Weighted clusters for a compass–Γ-type model on the trellis lattice, K = (1, 1, 1), Γ = −0.3

Spins 1/2 with Pauli matrices σ = (X, Y, Z) sit on the infinite trellis lattice (3³.4²). Its 2D cell has two sites (A1, A2), and A1(1,0) is A1 shifted by (1,0) cells. Each cell's five bonds form three symmetry classes:
class 1, K₁ = 1: x-bonds A1–A1(1,0), A2–A2(1,0) (making chains)
class 2, K₂ = 1: y-bonds A1–A2, A1–A2(1,0) (making chains)
class 3, K₃ = 1: x-bond A1–A2(0,1) (making dimers)
H = Σ K σᵞᵢσᵞⱼ + Γ Σ (σᵅᵢσᵝⱼ + σᵝᵢσᵅⱼ) counts each bond once, with Γ = −0.3. Here γ is the bond's own axis, and α and β are the other two. Bound the ground-state energy per site, e.

Bounds are rounded outwards (lower ones down, upper ones up). Unless stated otherwise, gaps and percentages come from the printed numbers.

Let k₁, k₂, k₃ be the means of ⟨σᵞσᵞ⟩ over each class and g₁, g₂, g₃ those of ⟨σᵅσᵝ + σᵝσᵅ⟩ over each class. Then e = k₁ + k₂ + 0.5 k₃ − 0.3 g₁ − 0.3 g₂ − 0.15 g₃. One bond is diagonal in Bell states, with levels −1, −1, 1.6, 0.4. Term by term, e ≥ −(5/2) × 1 = −2.5000.

Any state bounds e from above. These repeat a unit along the given cell vectors, perhaps with commuting or disjoint gates on top, so that interval arithmetic can evaluate them on the infinite lattice.
optimized unit | repeated by | e ≤
four unentangled spins | (2,0) (1,−1) | −1.5 + 10⁻⁶
four spins with 10 commuting gates exp(−iθSᶻSᶻ), one a bond, in local axes | (2,0) (1,−1) | −1.5860
one 16-site cluster | (4,0) (1,−2) | −1.5763
one 16-site cluster joined by three 4-site gates | (4,0) (1,−2) | −1.5879

For Anderson's cluster bound, spread one cell's total couplings, 2 for k₁, 2 for k₂, 1 for k₃, −0.6 for g₁, −0.6 for g₂ and −0.3 for g₃, over the matching terms in a cluster, to make an operator W. Averaged over its symmetry copies, ⟨W⟩ = 2e in the ground state, so e ≥ λ/2 for its lowest eigenvalue λ. The weights can be tuned, and other terms added with weights that cancel over equivalent places, since neither changes that average. These are four of 28 clusters tried with tuned weights, each the best trade-off of bound and simplicity in its size range, except III, picked as a weaker contrast:
I, a class-2 bond with four of its six neighbours: A1, A2, A1(−1,0), A2(1,0), A1(0,−1), A2(0,1)
II, A1 with its five neighbours and two further sites: A1, A2(0,1), A2, A2(1,0), A1(1,0), A1(−1,0), A1(0,−1), A1(1,−1)
III, a square with two of its ten neighbours and two further sites: A1, A1(1,0), A2(1,1), A2(0,1), A1(0,1), A2(1,0), A1(1,−1), A2(0,2)
IV, A1 with four of its five neighbours and six further sites: A1, A2, A2(1,0), A1(1,0), A1(−1,0), A2(−1,0), A2(2,0), A1(2,0), A1(−2,0), A1(0,−1), A1(1,−1)

The table has certified lower bounds on e, with the number of free weights in brackets. The gap is from a row's best bound to the best trial state's energy, relative to that energy's magnitude, 1.5879.
cluster | sites | bonds by class | equal weights | tuned weights | added pair terms | gap | seconds
I | 6 | 2+3+2 | −1.6863 | −1.6861 (2) | −1.6670 (28) | 5.0% | 0.5
II | 8 | 4+4+3 | −1.6995 | −1.6334 (8) | −1.6095 (79) | 1.4% | 11
III | 8 | 2+4+4 | −1.7483 | −1.7227 (2) | −1.7007 (25) | 7.1% | 1
IV | 11 | 8+8+2 | −1.6781 | −1.6061 (14) | not run | 1.1% | 10
On IV, tuned weights close 80% of the gap from −1.6781. The 6 sites of I beat the 8 of III by 0.0337.

Number the sites of II from 1 to 8. Each row's terms share its weight evenly.
for | terms | equal weight | mean in a ground state of that W | tuned weight
k₁ | 1–5, 1–6 | 1 | −0.747 | 1.23
k₁ | 3–4 | 0.5 | −0.725 | 1.04
k₁ | 7–8 | 0.5 | −0.993 | −0.27
k₂ | 1–3, 1–4 | 1 | −0.410 | 1.15
k₂ | 3–6, 4–5 | 1 | −0.488 | 0.85
k₃ | 1–2 | 1/3 | −0.797 | 0.14
k₃ | 3–7, 4–8 | 2/3 | −0.796 | 0.86
g₁ | 1–5, 1–6 | −0.3 | 0.077 | −0.32
g₁ | 3–4 | −0.15 | 0.055 | −0.29
g₁ | 7–8 | −0.15 | 0.004 | 0.01
g₂ | 1–3, 1–4 | −0.3 | 0.025 | −0.37
g₂ | 3–6, 4–5 | −0.3 | 0.099 | −0.23
g₃ | 1–2 | −0.1 | 0.190 | −0.02
g₃ | 3–7, 4–8 | −0.2 | 0.054 | −0.28
Equal weights let k₁ be −0.993 on 7–8 but −0.725 on the equivalent 3–4. Tuning gives these two terms the weights −0.27 and 1.0, and both means become −0.845 in a mixture of the tuned W's lowest states. With these rounded weights, interval Cholesky factorization proves W ≥ −3.2670, so e ≥ −1.6335. The table's −1.6334 comes from a separate certificate, with the weights tuned to seven decimals.

That optimum still tells apart operators that the lattice makes equivalent. Added terms equalize the sets (a), (b) and (c) in turn, each the best of up to four tried, using seven of the 71 further free weights.
set | added terms | mean just before its turn | weight
(a) | X₁Z₃, X₁Z₄ | 0.067 | 0.001
(a) | Z₁X₃, Z₁X₄ | −0.010 | −0.019
(a) | X₃Z₆, X₄Z₅ | 0.157 | 0.132
(a) | Z₄X₅, Z₃X₆ | −0.100 | −0.114
(b) | Y₂Z₅, Y₂Z₆ | 0.182 | −0.082
(b) | Z₂Y₅, Z₂Y₆ | 0.280 | 0.115
(b) | Y₃Z₈, Y₄Z₇ | 0.199 | 0.125
(b) | Z₄Y₇, Z₃Y₈ | 0.078 | −0.158
(c) | Z₂Z₅, Z₂Z₆ | −0.191 | −0.009
(c) | Z₄Z₇, Z₃Z₈ | −0.009 | 0.009
The 14 earlier weights are now 1.071, 1.223, −0.294, 1.108, 0.892, 0.124, 0.876, −0.29, −0.307, −0.003, −0.393, −0.207, −0.144, −0.156. With this rounding, W ≥ −3.2360, so e ≥ −1.6180, a gain of 0.0155. With unrounded weights, the three steps bring 54%, 43% and 3% of the gain. The table's −1.6095 comes from a separate certificate, with all 79 free weights tuned to seven decimals.

The best lower bound is the table's entry for IV with tuned weights, whose certificate isn't printed. So −1.6061 ≤ e ≤ −1.5879, which is 0.0879 to 0.1061 below the unentangled state's −1.5. Diagonalizing 16 sites with periods (4,0) (1,−2) gives an uncertified −1.5892.
uncertified mean | optimum of cluster IV | best trial state | difference × coefficient in e
k₁ | −0.8670 | −0.9352 | −0.0682
k₂ | −0.2605 | −0.1835 | 0.0770
k₃ | −0.8984 | −0.9328 | −0.0172
g₁ | 0.0348 | 0.0071 | 0.0083
g₂ | 0.0271 | 0.0003 | 0.0080
g₃ | 0.0718 | 0.0042 | 0.0101
The last column adds up to 0.0180, which differs from cluster IV's gap of 0.0182 owing to rounding.

Retuning cluster II, without added terms, at other values of Γ gives these bounds, beside some of its uncertified means:
Γ | e ≥ | g₁ | g₂ | g₃
−0.9 | −2.0798 | 0.84 | 0.20 | 0.91
−0.7 | −1.8241 | 0.54 | 0.12 | 0.68
−0.5 | −1.6871 | 0.18 | 0.09 | 0.30
−0.1 | −1.6128 | 0.01 | 0.02 | 0.05
0.1 | −1.6128 | −0.01 | −0.02 | −0.05
0.5 | −1.6871 | −0.18 | −0.09 | −0.30
Used as a trial state at another Γ, the original ground state has energy e + (g₁ + g₂ + 0.5 g₃)(Γ + 0.3), which can't be below that row's bound. Since e ≤ −1.5879, Γ = 0.1 gives g₁ + g₂ + 0.5 g₃ ≥ (−1.6128 + 1.5879)/0.4 ≥ −0.063 and Γ = −0.5 gives g₁ + g₂ + 0.5 g₃ ≤ (−1.6871 + 1.5879)/(−0.2) ≤ 0.496.